Weighted clusters for the spin-1/2 XXZ model on the star lattice, J = (1, 1), Δ = 0.5

Spins 1/2 sit on the infinite star lattice (3.12²). Its 2D cell has six sites (A1 to A6), and A6(0,−1) is A6 shifted by (0,−1) cells. Each cell's nine bonds form two symmetry classes:
class 1, J₁ = 1: A1–A2, A1–A3, A2–A3, A4–A5, A4–A6, A5–A6 (making triangles)
class 2, J₂ = 1: A1–A6(0,−1), A2–A4, A3–A5(−1,0) (making dimers)
H = Σ J (SˣᵢSˣⱼ + SʸᵢSʸⱼ + Δ SᶻᵢSᶻⱼ) counts each bond once, with Δ = 0.5 and ħ = 1. Bound the ground-state energy per site, e.

Bounds are rounded outwards (lower ones down, upper ones up). Gaps and percentages come from the printed numbers.

Let t₁, t₂ be the means of ⟨SˣSˣ + SʸSʸ⟩ over each class and z₁, z₂ those of ⟨SᶻSᶻ⟩ over each class. Then e = t₁ + 0.5 t₂ + 0.5 z₁ + 0.25 z₂. One bond splits by its total Sᶻ, with levels −0.625, 0.375, 0.125. Term by term, e ≥ −(3/2) × 0.625 = −0.9375.

Any state bounds e from above. These repeat a unit along the given cell vectors, perhaps with commuting or disjoint gates on top, so that interval arithmetic can evaluate them on the infinite lattice.
optimized unit | repeated by | e ≤
six unentangled spins | (1,0) (0,1) | −0.25 + 10⁻⁶
six spins with 9 commuting gates exp(−iθSᶻSᶻ), one a bond, in local axes | (1,0) (0,1) | −0.3427
two 12-site clusters | (2,−2) (1,1) | −0.3415
two 12-site clusters joined by six 4-site gates | (2,0) (0,2) | −0.3745

For Anderson's cluster bound, spread one cell's total couplings, 6 for t₁, 3 for t₂, 3 for z₁ and 1.5 for z₂, over the matching terms in a cluster, to make an operator W. Averaged over its symmetry copies, ⟨W⟩ = 6e in the ground state, so e ≥ λ/6 for its lowest eigenvalue λ. The weights can be tuned, and other terms added with weights that cancel over equivalent places, since neither changes that average. These are six of 39 clusters tried with tuned weights, each the best trade-off of bound and simplicity in its size range, except V, picked as a weaker contrast:
I, A1 with its three neighbours: A1, A6(0,−1), A2, A3
II, a class-2 bond with its four neighbours and one further site: A1, A6(0,−1), A3, A2, A4(0,−1), A5(0,−1), A4
III, A1 with its three neighbours and four further sites: A1, A6(0,−1), A2, A3, A4(0,−1), A5(0,−1), A4, A5(−1,0)
IV, a class-1 triangle with its three neighbours and six further sites: A1, A2, A3, A4, A5(−1,0), A6(0,−1), A5, A6, A4(−1,0), A4(0,−1), A5(0,−1), A6(−1,0)
V, a dodecagon: A1, A2, A4, A5, A3(1,0), A1(1,0), A6(1,−1), A4(1,−1), A2(1,−1), A3(1,−1), A5(0,−1), A6(0,−1)
VI, A1 with its three neighbours and ten further sites: A1, A6(0,−1), A2, A3, A4(0,−1), A5(0,−1), A4, A5(−1,0), A5, A4(−1,0), A6, A6(−1,0), A2(0,−1), A3(1,−1)

The table has certified lower bounds on e, with the number of free weights in brackets. The gap is from a row's best bound to the best trial state's energy, relative to that energy's magnitude, 0.3745.
cluster | sites | bonds by class | equal weights | tuned weights | added pair terms | added four-site terms | gap | seconds
I | 4 | 3+1 | −0.5209 | −0.4270 (2) | none free | none free | 14% | 0.1
II | 7 | 6+2 | −0.4573 | −0.4101 (12) | −0.4060 (26) | −0.4053 (148) | 8.2% | 0.6
III | 8 | 6+3 | −0.4536 | −0.4061 (8) | −0.4020 (16) | −0.4006 (98) | 7.0% | 2
IV | 12 | 12+3 | −0.4792 | −0.4002 (4) | −0.4002 (6) | not run | 6.9% | 1
V | 12 | 6+6 | −0.6506 | none free | none free | none free | 74% | 0.5
VI | 14 | 12+5 | −0.4493 | −0.3973 (16) | −0.3956 (64) | not run | 5.6% | 40
On VI, tuned weights close 70% of the gap from −0.4493 and added pair terms 2.3%. The 8 sites of III beat the 12 of V by 0.25.

Number the sites of IV from 1 to 12. Each row's terms share its weight evenly.
for | terms | equal weight | mean in a ground state of that W | tuned weight
t₁ | 1–2, 1–3, 2–3 | 1.5 | −0.069 | 3.43
t₁ | 4–7, 4–8, 5–9, 5–12, 6–10, 6–11 | 3 | 0.000 | 2.12
t₁ | 7–8, 9–12, 10–11 | 1.5 | −0.500 | 0.45
t₂ | 1–6, 2–4, 3–5 | 3 | −0.487 | 3
z₁ | 1–2, 1–3, 2–3 | 0.75 | −0.020 | 1.71
z₁ | 4–7, 4–8, 5–9, 5–12, 6–10, 6–11 | 1.5 | 0.000 | 1.2
z₁ | 7–8, 9–12, 10–11 | 0.75 | −0.250 | 0.09
z₂ | 1–6, 2–4, 3–5 | 1.5 | −0.239 | 1.5
Equal weights let t₁ be −0.500 on 7–8 but 0.000 on the equivalent 4–7. Tuning gives these two terms the weights 0.15 and 0.35, and both means become −0.129 in a mixture of the tuned W's lowest states. For total Sᶻ = 0, 1, 2, 3, 4, W's lowest levels are −2.4010, −2.3791, −2.3409, −2.2739, −1.4959, and no other sector goes below the least of them. With these rounded weights, interval Cholesky factorization proves W ≥ −2.4011, so e ≥ −0.4002.

The best lower bound is the table's entry for VI with added pair terms, whose certificate isn't printed. So −0.3956 ≤ e ≤ −0.3745, which is 0.1245 to 0.1456 below the unentangled state's −0.25. Diagonalizing 12 sites with periods (1,0) (1,−2) gives an uncertified −0.4059, which the lower bound rules out for the infinite lattice.
uncertified mean | optimum of cluster VI | best trial state | difference × coefficient in e
t₁ | −0.1255 | −0.1069 | 0.0186
t₂ | −0.4005 | −0.4039 | −0.0017
z₁ | −0.0488 | −0.0406 | 0.0041
z₂ | −0.1816 | −0.1817 | −0.00003
The last column adds up to 0.0210, which differs from cluster VI's gap of 0.0211 owing to rounding.

Retuning cluster IV, without added terms, at other values of Δ gives these bounds, beside its uncertified means:
Δ | e ≥ | t₁ | t₂ | z₁ | z₂
−0.1 | −0.3227 | −0.13 | −0.41 | −0.03 | −0.17
0.1 | −0.3465 | −0.13 | −0.41 | −0.04 | −0.17
0.3 | −0.3725 | −0.13 | −0.40 | −0.05 | −0.18
0.7 | −0.4294 | −0.13 | −0.40 | −0.06 | −0.19
0.9 | −0.4600 | −0.12 | −0.39 | −0.06 | −0.19
1.3 | −0.5244 | −0.12 | −0.38 | −0.07 | −0.20
Used as a trial state at another Δ, the original ground state has energy e + (z₁ + 0.5 z₂)(Δ − 0.5), which can't be below that row's bound. Since e ≤ −0.3745, Δ = 1.3 gives z₁ + 0.5 z₂ ≥ (−0.5244 + 0.3745)/0.8 ≥ −0.188 and Δ = −0.1 gives z₁ + 0.5 z₂ ≤ (−0.3227 + 0.3745)/(−0.6) ≤ −0.086.